Four-photon Rabi model with a Kerr term: can a converged truncation be trusted?

A doublet (σz = ±1, σ₊ = σ₋† = |↑⟩⟨↓|) couples to an untruncated oscillator a. In units of a's quantum,
H = a†a + σz + 0.009a†²a² + 0.005(a⁴ + a†⁴)(σ₊ + σ₋).
Among the states that H connects to |1,↓⟩ (one quantum), the lowest level seems to settle when a few are kept. Is that plateau the sector's ground energy?

Bounds are rounded outwards (lower ones down, upper ones up).

a⁴σ₊ annihilates |1,↓⟩, and a†⁴σ₊ and a†⁴σ₋ alternately generate |1,↓⟩, |5,↑⟩, |9,↓⟩, |13,↑⟩, |17,↓⟩, …. In this chain d(n) = ⟨n|H|n⟩ and β(n) = ⟨n−1|H|n⟩², counting sites from 0.
|8j+1,↓⟩: d(2j) = (8j+1) − 1 + 0.009(8j+1)(8j) = 0.576j² + 8.072j, β(2j) = 0.000025(8j+1)(8j)(8j−1)(8j−2).
|8j+5,↑⟩: d(2j+1) = (8j+5) + 1 + 0.009(8j+5)(8j+4) = 0.576j² + 8.648j + 6.18, β(2j+1) = 0.000025(8j+5)(8j+4)(8j+3)(8j+2).
Thus d = 0, 6.18, 8.648, 15.404, 18.448, 25.78, 29.4, 37.308, … and β = 0, 0.003, 0.0756, 0.429, 1.428, 3.591, 7.59, 14.2506, ….

Cut after sites 1, 2, 3, 4, 6 and 8, the chain gives the upper bounds −0.00048539, −0.00048608, −0.00048608, −0.00048608, −0.00048608 and −0.00048608.

Further along, a flat wave of alternating sign has about this energy:
n | (d(n) + d(n+1))/2 | β(n+1) | β(n+2) | mean d minus both √β
4 | 22.114 | 3.591 | 7.59 | 17.5
20 | 144.29 | 1214.871 | 1464.9756 | 71.2
100 | 1861.09 | 662685.543 | 689356.5756 | 217
400 | 24715.09 | 165278150.163 | 166933506.0756 | −1061
2000 | 584363.09 | 102579313630.803 | 102784536330.0756 | −56517

Far out, d grows as 0.576j² and √β as 0.32j². Put the amplitudes 1, −1, … on the 20 sites from n = 2j, which have 19 links between them. The energy is (Σd − 2Σ√β)/20:
j | Σd | Σ√β ≥ | energy ≤
50 | 43486.52 | 18395.7 | 334.8
250 | 788862.52 | 395203.7 | −77.2
500 | 3016582.52 | 1550213.7 | −4192.2
1000 | 11792022.52 | 6140233.7 | −24422.2
5000 | 289355542.52 | 152300393.7 | −762262.2
Its leading term is (0.576 − 38·0.32/20)j² ≈ −0.0320j², which tends to −∞. So H has no lower bound in this sector, and −0.00048608 is not a ground-state energy.

Longer cuts give −0.00048608 after site 180, −133.95 after site 300 and −2994 after site 600.